Barta's bound for the XXZ model on an 11-site fragment of the square lattice

For 11 spins 1/2, H = Σ (SᵢˣSⱼˣ + SᵢʸSⱼʸ + 0.5 SᵢᶻSⱼᶻ) over 14 bonds: 1–2, 1–4, 2–3, 2–5, 3–6, 4–5, 4–9, 5–6, 5–10, 6–7, 6–11, 7–8, 9–10, 10–11. Bound the lowest energy E with total Sᶻ = 1/2, and the step from E to the lowest energy with Sᶻ = 3/2.

Bounds are rounded outwards (lower ones down, upper ones up) unless marked “about”, and the stars' minima are rounded down. Errors and the step's range come from the printed bounds.

Rotating the sublattice {2,4,6,8,10} by π about z (Marshall) makes every exchange element −1/2, so E ≥ min Hψ/ψ for any ψ > 0 on the 462 configurations with 5 spins down. If a counts antiparallel bonds, ψ = 1 has Hψ/ψ = 1.75 − 0.75a. As a is at most 14 and averages 14×2×5×6/(11×10) = 84/11, −8.75 ≤ E ≤ −3.977.

Take ψ = tᵃ with t = 1.21. Exchanging an antiparallel bond's spins adds −½t^(the change in a) to the diagonal energy. The worst configuration at each a:
a | configurations | down spins of the worst | Hψ/ψ
14 | 1 | {2,4,6,8,10} | −1.75 − ½(t⁻¹ + 6t⁻³ + 3t⁻⁴ + 3t⁻⁵ + t⁻⁶) ≥ −5.295
13 | 1 | {2,4,6,7,10} | −1.5 − ½(t + 2t⁻² + 6t⁻³ + t⁻⁴ + 3t⁻⁵) ≥ −5.294
12 | 5 | {1,3,5,7,9} | −1.25 − ½(2t⁻¹ + 2t⁻² + 5t⁻³ + t⁻⁴ + 2t⁻⁵) ≥ −4.790
11 | 20 | {1,3,5,7,10} | −1 − ½(2t + 3t⁻¹ + 3t⁻² + 3t⁻³) ≥ −5.321
10 | 31 | {2,5,6,8,9} | −0.75 − ½(3t + 1 + 4t⁻¹ + 2t⁻²) ≥ −5.401
9 | 74 | {2,5,6,7,9} | −0.5 − ½(t² + 4t + 1 + 3t⁻¹) ≥ −5.392
8 | 110 | {2,4,5,8,10} | −0.25 − ½(t⁶ + 3t + 4t⁻¹) ≥ −5.288
7 | 99 | {1,4,5,6,7} | −½(2t³ + 2t² + 3t) ≥ −5.051
6 | 80 | {1,3,6,7,11} | 0.25 − ½(t⁶ + t³ + 3t + t⁻¹) ≥ −4.434
5 | 29 | {2,3,5,6,7} | 0.5 − ½(t⁴ + 3t³ + t) ≥ −3.835
4 | 11 | {1,4,7,8,9} | 0.75 − ½(t⁵ + t⁴ + 2t³) ≥ −3.391
3 | 1 | {3,6,7,8,11} | 1 − ½(t⁶ + 2t³) ≥ −2.341
So E ≥ −5.401. Raising t worsens the row a = 9, and lowering it a = 10. Numerically, those values of a hold 19% and 21% of the true state's weight.

For comparison, a star of d bonds with Sᶻ = m has its lowest level at −Δ/4 − ½√((d+1)²/4 + (Δ² − 1)m²) if |m| ≤ (d − 1)/2, where Δ = 0.5 is the zz coupling. Its polarized states, at Δd/4, lie higher. H is the sum of the stars of 1, 3 and 4 bonds around {2,4,6,8,10}, with the minima −0.125 − 2/4, −0.125 − 4/4 and −0.125 − ½√(2.5² − 0.75×0.5²), so E ≥ −0.625 − 3×1.125 − 1.357 = −5.357.

The eigenvector certifies −4.80422 ≤ E ≤ −4.80421. Barta's and Rayleigh's bounds, each optimized, with parameters counted after symmetry and errors relative to that upper end:
  tᵃ (1 parameter): −5.399 (12%) and −4.598 (4.3%)
  a factor per bond and site (16 parameters): −5.173 (7.7%) and −4.744 (1.3%)
  + pairs at distance 2 (28 parameters, 0.1 s): −5.004 (4.2%) and −4.784 (0.42%)
  + all pairs (33 parameters, 0.1 s): −4.948 (3.0%) and −4.792 (0.25%)
Rayleigh's best t is about 1.294, and at its unrounded value Barta's bound is about −6.1.

With 4 spins down, such functions give [−4.452, −4.2816]. So by them alone the step lies between −4.452 + 4.792 = 0.34 and −4.2816 + 4.948 = 0.6664. That sector's eigenvector certifies [−4.29157, −4.29156], and the two eigenvectors narrow the difference to [0.51264, 0.51266].